Barta bounds for the 1sσ level of FHe¹⁰⁺ at R = 0.5

An electron in ℝ³ has H = −½Δ − 9/r_A − 2/r_B in atomic units, with A and B fixed 0.5 apart. With ξ = (r_A+r_B)/0.5 and η = (r_B−r_A)/0.5, 1sσ is f(ξ)g(η), where f has no node and g has no node. We enclose its energy E without any integral.

Bounds are rounded outwards (lower ones down, upper ones up). Gaps come from the printed bounds.

The atomic ψ = exp(−9r_A) has Hψ/ψ = −81/2 − 2/r_B, which has no floor. With both cusps, exp(−9r_A − 2r_B) has Hψ/ψ = −85/2 − 18cos θ, where AB subtends θ at the electron, so −121/2 ≤ E ≤ −49/2.

For E = −8p², 2r_Ar_B(H−E) acts on fg as the sum of
X = −(ξ²−1)∂² − 2ξ∂ + p²(ξ²−1) − 5.5ξ and Y = −(1−η²)∂² + 2η∂ + p²(1−η²) − 3.5η.
X's lowest eigenvalue α and Y's lowest β grow with p and cancel at 1sσ, so α + β ≥ 0 at some p proves E ≥ −8p². By Barta's inequality they lie within the ranges of Xf/f and Yg/g for positive trial functions.

From below, take p = 2.4, t = (ξ−1)/(ξ+1) in [0,1), and f = (ξ+1)^(0.15) e^(−2.4ξ). Then Xf/f has the term (4.8×1.15 − 5.5)ξ ≥ 0.02, and the rest is −0.87 − 0.0225t, which runs from −0.8700 at t = 0 to −0.8925 at 1. Adding the ξ term's 0.02, α ≥ −0.873.
Put g = exp(∫v dη) with v = 1.79 + 0.48η. Then Yg/g = 5.76 − 3.5η − 5.76η² − (1−η²)(3.6841 + 1.7184η + 0.2304η²) + 2η(1.79 + 0.48η)
= 2.0759 − 1.6384η − 1.3463η² + 1.7184η³ + 0.2304η⁴,
whose turning and end values are 0.8800 at η = −1, 2.4151 at −0.37, 0.8777 at 0.80 and 1.0400 at 1. So β ≥ 0.877, α + β ≥ 0.004, and E ≥ −8(2.4)² ≥ −46.1. Here and below, coefficients are shown rounded, but each step and value uses the exact ones.

From above, take p = 2.35, and f = (ξ+1)^(0.17) e^(−2.35ξ). Then Xf/f has the term (4.7×1.17 − 5.5)ξ ≤ −0.001, and the rest is −0.969 − 0.0289t, which runs from −0.9690 at t = 0 to −0.9979 at 1. Adding the ξ term's −0.001, α ≤ −0.970.
Put g = exp(∫v dη) with v = 2.15 + 0.07η. Then Yg/g = 5.5225 − 3.5η − 5.5225η² − (1−η²)(4.6925 + 0.301η + 0.0049η²) + 2η(2.15 + 0.07η)
= 0.83 + 0.499η − 0.6949η² + 0.301η³ + 0.0049η⁴,
whose turning and end values are −0.6600 at η = −1, 0.9449 at 0.58, 0.9388 at 0.92 and 0.9400 at 1. So β ≤ 0.945, α + β ≤ −0.025, and E ≤ −8(2.35)² ≤ −44.18.

At p = 2.4, β's floor 0.877 becomes −2.54 without the coefficient 1.79 and −0.08 without the coefficient 0.48. Without (ξ+1)^(0.15), Xf/f would fall like −0.7ξ and give no bound.

Tuning p and the polynomials in the two exponents, of the listed degrees in t and η, gives these bounds on E. It starts from a fit to the finite-difference results below. The slack is how far the floors lie under α and β at the true p.
degrees | lower | upper | gap/(−E) | slack under α, β | time
0, 0 | −154 | −16 | 310% | 0.02, 4 | 5 ms
0, 1 | −60.6 | −44.2 | 37% | 0.02, 0.9 | 30 ms
1, 2 | −45.8 | −44.4 | 3.1% | 0.0001, 0.1 | 70 ms
1, 3 | −44.74 | −44.50 | 0.54% | 0.0001, 0.02 | 80 ms
2, 4 | −44.559 | −44.515 | 0.099% | 1×10⁻⁶, 0.004 | 0.1 s
3, 6 | −44.5252 | −44.5235 | 0.0038% | <10⁻⁶, 9×10⁻⁵ | 0.1 s
4, 8 | −44.52454 | −44.52421 | 0.00074% | <10⁻⁶, 2×10⁻⁵ | 0.2 s

Finite differences, uncertified, give E ≈ −44.5244 and α = −β ≈ −0.9499. At degree 2, the best Yg/g touches its floor at −1.00 (weight 0.08) and 0.81 (weight 0.92), the weights being the Lagrange multipliers of the search for the highest floor. As a distribution these have ⟨η⟩ = 0.67 and ⟨η²⟩ = 0.68, against the true 0.77 and 0.65.